Zero-point isotope shift between ²³Na⁷⁸Se and ²³Na⁸⁰Se

The ²Π state of ²³Na⁷⁸Se, not rotating and with electron spin ignored, is modelled in cm⁻¹ on the whole line by

H = −1.149039 d²/dx² + V, V = 15690y² − 200y³ + 2200y⁴ − 300y⁵, y = 1 − e⁻ˣ < 1.

Here x = 1.1(r − 2.615) for a bond length r in Å, and the reduced mass 17.75199 u gives the kinetic coefficient K = 1.149039. V was fitted to CCSD(T)/def2-TZVPP energies from 2.31 to 3.08 Å (rms error 2 cm⁻¹ about its unrounded minimum) and made to keep a single well outside that range; the rounded numbers define H.

For ²³Na⁸⁰Se (reduced mass 17.85374 u) V is the same and K = 1.142491. With E(K) the lowest eigenvalue, bound Δ = E(1.149039) − E(1.142491), and the rms spread of r in ²³Na⁷⁸Se. All claims are about this model, not about experiment.

Bounds, including derived ones and any figure marked "at least", are rounded outwards (lower ones down, upper ones up). Percentages of Δ come from the printed bounds, and ⟨V⟩ is the printed upper bound less the kinetic energy.

Sturm's theorem gives V ≥ 15703(y − 2.6×10⁻⁵)² − 0.036, a Morse curve, so at each K used below

E(K) ≥ 0.999974√(15703K) − K/4 − 0.036.

This is 133.998 for ²³Na⁷⁸Se and 133.617 for ²³Na⁸⁰Se. The state exp(−px − be⁻ˣ) has kinetic energy Kp/2. For ²³Na⁷⁸Se, p = 116.49 and b = 117 give 66.925777 and ⟨V⟩ ≈ 67.173551, so E ≤ 134.099328, with energy variance 0.09404. For ²³Na⁸⁰Se, p = 116.89 and b = 117.4 give 66.772886 and ⟨V⟩ ≈ 66.944266, so E ≤ 133.717152, with energy variance 0.07806. From V ≥ 15700y² − 1, the next levels are at least 399.3 and 398.2. Temple's inequality subtracts 0.09404/265.20 and 0.07806/264.48, leaving the lower bounds 134.098972 and 133.716856.

Subtracting gives 0.28 ≤ Δ ≤ 0.49 with the Morse bound. But H is linear in K, so E(K) is concave, and the slope Δ/0.006548 lies between those of chords reaching a distance h further out on either side, to fictitious masses. Errors in E are then multiplied by 0.006548/h, while curvature costs more as h grows. With h = 0.05, the Morse formula gives E(1.199039) ≥ 136.877 and E(1.092491) ≥ 130.666, so

(136.877 − 134.099328)/0.05 ≤ Δ/0.006548 ≤ (133.717152 − 130.666)/0.05, or 0.363 ≤ Δ ≤ 0.400.

The table repeats this with three grades of bound on E, each also calculated at the fictitious masses. The last multiplies the trial state by a sextic in y (5 ms per mass), which gives [134.0992291, 134.0992292] and [133.7170765, 133.7170766] for the two real ones.

Δ from | Morse | Temple | Temple, 7 functions
subtraction | [0.28, 0.49] | [0.38182, 0.38248] | [0.3821525, 0.3821527]
h = 0.6 | [0.33, 0.46] | [0.34, 0.46] | [0.34, 0.46]
h = 0.2 | [0.362, 0.404] | [0.366, 0.402] | [0.366, 0.402]
h = 0.05 | [0.363, 0.400] | [0.3774, 0.3871] | [0.3775, 0.3870]
h = 0.01 | [0.31, 0.45] | [0.3805, 0.3838] | [0.3807, 0.3836]
h = 0.002 | [0.05, 0.72] | [0.3803, 0.3839] | [0.3814, 0.3829]

With the Morse bound, chords at h = 0.05 narrow the width from 55% of Δ to 9.7%. With Temple's, subtraction (0.17% of Δ) beats the best chords (0.86%, at h = 0.01). With 7 functions, subtraction (5.2×10⁻⁵% of Δ) beats the best chords (0.39%, at h = 0.002). The table's best ends give 0.3821525 ≤ Δ ≤ 0.3821527 cm⁻¹. The harmonic rule √15690·(√1.149039 − √1.142491) = 0.383127 is too high by at least 0.00097; less the Morse term 0.006548/4 it is 0.381490, too low by at least 0.00066.

The slope dE/dK is ⟨−d²/dx²⟩. Chords to K = 1.149039 ± 0.001, with 11 functions, put it between 58.265 and 58.291, so Heisenberg's inequality gives Var x ≥ 1/(4·58.291). In the other direction, the sum rule Σₙ(Eₙ − E₀)|x₀ₙ|² = 1.149039 gives Var x ≤ 1.149039/(E₁ − E₀). From V ≥ 15800y² − 3, E₂ ≥ 663, and Lehmann's method with 10 functions proves E₁ − E₀ ≥ 266.675. Dividing by the scale 1.1 Å⁻¹, the rms spread of r in ²³Na⁷⁸Se lies in [5.953, 5.968] pm. A grid solution has 5.961 pm, with 0.44% of the sum rule beyond n = 1 (both uncertified). The harmonic value 5.94662 pm is too low by at least 0.0063 pm.

Gaps and ratios use the printed bounds unless stated. Intermediate decimals and uncertified values are each rounded from full precision.